Relaxation rate of a birth–death process with division

A count n = 0, 1, 2, … rises by one at rate b(n) = 2 + n (inflow + division) and falls by one at rate d(n) = 0.25n(n + 2) + 12 min(n, 2) (recombination with an excess partner + service). Bound the generator's gap Δ, with no cut-off on n.

Bounds are rounded outwards (lower ones down, upper ones up), and the constant B in Hardy's inequality is rounded up. Percentages come from the printed bounds.

For any observable f, the differences f(n+1) − f(n) decay under a tridiagonal matrix whose row n is −d(n), a(n) = b(n) + d(n+1), −b(n+1). Constants drop out, so its lowest level is Δ. A positive trial vector with successive ratios v(n) gives Chen's Barta-type bound Δ ≥ inf κ(n), κ = a(n) − d(n)/v(n−1) − b(n+1)v(n).
With v = 1, κ = 0.5n − 0.25 for n ≥ 2, and runs 11.75, 12.25, 0.75, 1.25, 1.75, 2.25, …. Its least value is at n = 2, so Δ ≥ 3/4.
With v = 2, κ = 0.125n² − 0.25n + 8.75 for n ≥ 2, and runs 8.75, 14.625, 8.75, 9.125, 9.75, 10.625, …. Its least value is at n = 0, so Δ ≥ 35/4.

From π(n+1)/π(n) = b(n)/d(n+1), the equilibrium π runs 0.849, 0.133, 0.015, 0.0022, …, with median 0. Hardy's inequality gives Δ ≥ 1/(4B), where B is the largest product of a tail's probability and the resistance Σ1/(πb) between it and the median. From the unrounded π, the largest is 0.1512 × 0.5891 for n ≥ 1. So Δ ≥ 1/(4 × 0.0891) ≥ 2.80.

To force κ ≥ x, take p(n) = b(n+1)v(n) from the pivots p(n) = a(n) − x − b(n)d(n)/p(n−1):
n | b | d | a | p at x = 10.5, rounded down | at 10.6, up
0 | 2 | 0 | 14.75 | 4.25 | 4.15
1 | 3 | 12.75 | 29 | 9.5 | 9.19
2 | 4 | 26 | 31.75 | 10.3 | 9.84
3 | 5 | 27.75 | 35 | 11 | 10.3
4 | 6 | 30 | 38.75 | 11.8 | 10.7
5 | 7 | 32.75 | 43 | 13 | 11
6 | 8 | 36 | 47.75 | – | 11
7 | 9 | 39.75 | 53 | – | 9.88
8 | 10 | 44 | 58.75 | – | 3.62
9 | 11 | 48.75 | 65 | – | −93.7
As p(5) ≥ (8/5)b(6), continue with v = 8/5. Then κ(6 + j) − 10.5 ≥ (15j² + 194j + 56)/160 ≥ 0, so Δ ≥ 10.5. The pivot −93.7 shows that a finite block has a level at or below 10.6, so Δ ≤ 10.6.

The same two tests, with x optimized:
pivots kept | tail v | Δ ≥ | Δ ≤ | width over the best upper bound | seconds
2 | 16/7 | 8.94 | 12.5 | 34% | 0.03
4 | 21/10 | 9.76 | 11.20 | 14% | 0.03
6 | 14/9 | 10.540 | 10.78 | 2.3% | 0.03
8 | 13/10 | 10.5772 | 10.625 | 0.45% | 0.03
10 | 6/5 | 10.5795 | 10.5866 | 0.067% | 0.03
12 | 10/9 | 10.5798 | 10.5806 | 0.0076% | 0.03
14 | 11/10 | 10.5798 | 10.5800 | 0.0019% | 0.02

So 10.5798 ≤ Δ ≤ 10.5800, a width of 0.0019% of the upper bound. Hardy reaches 26% of that bound, and v = 2 reaches 83%. The test function n has ⟨b⟩/Var n ≈ 2.17/0.193, about 1.06 times that bound (uncertified).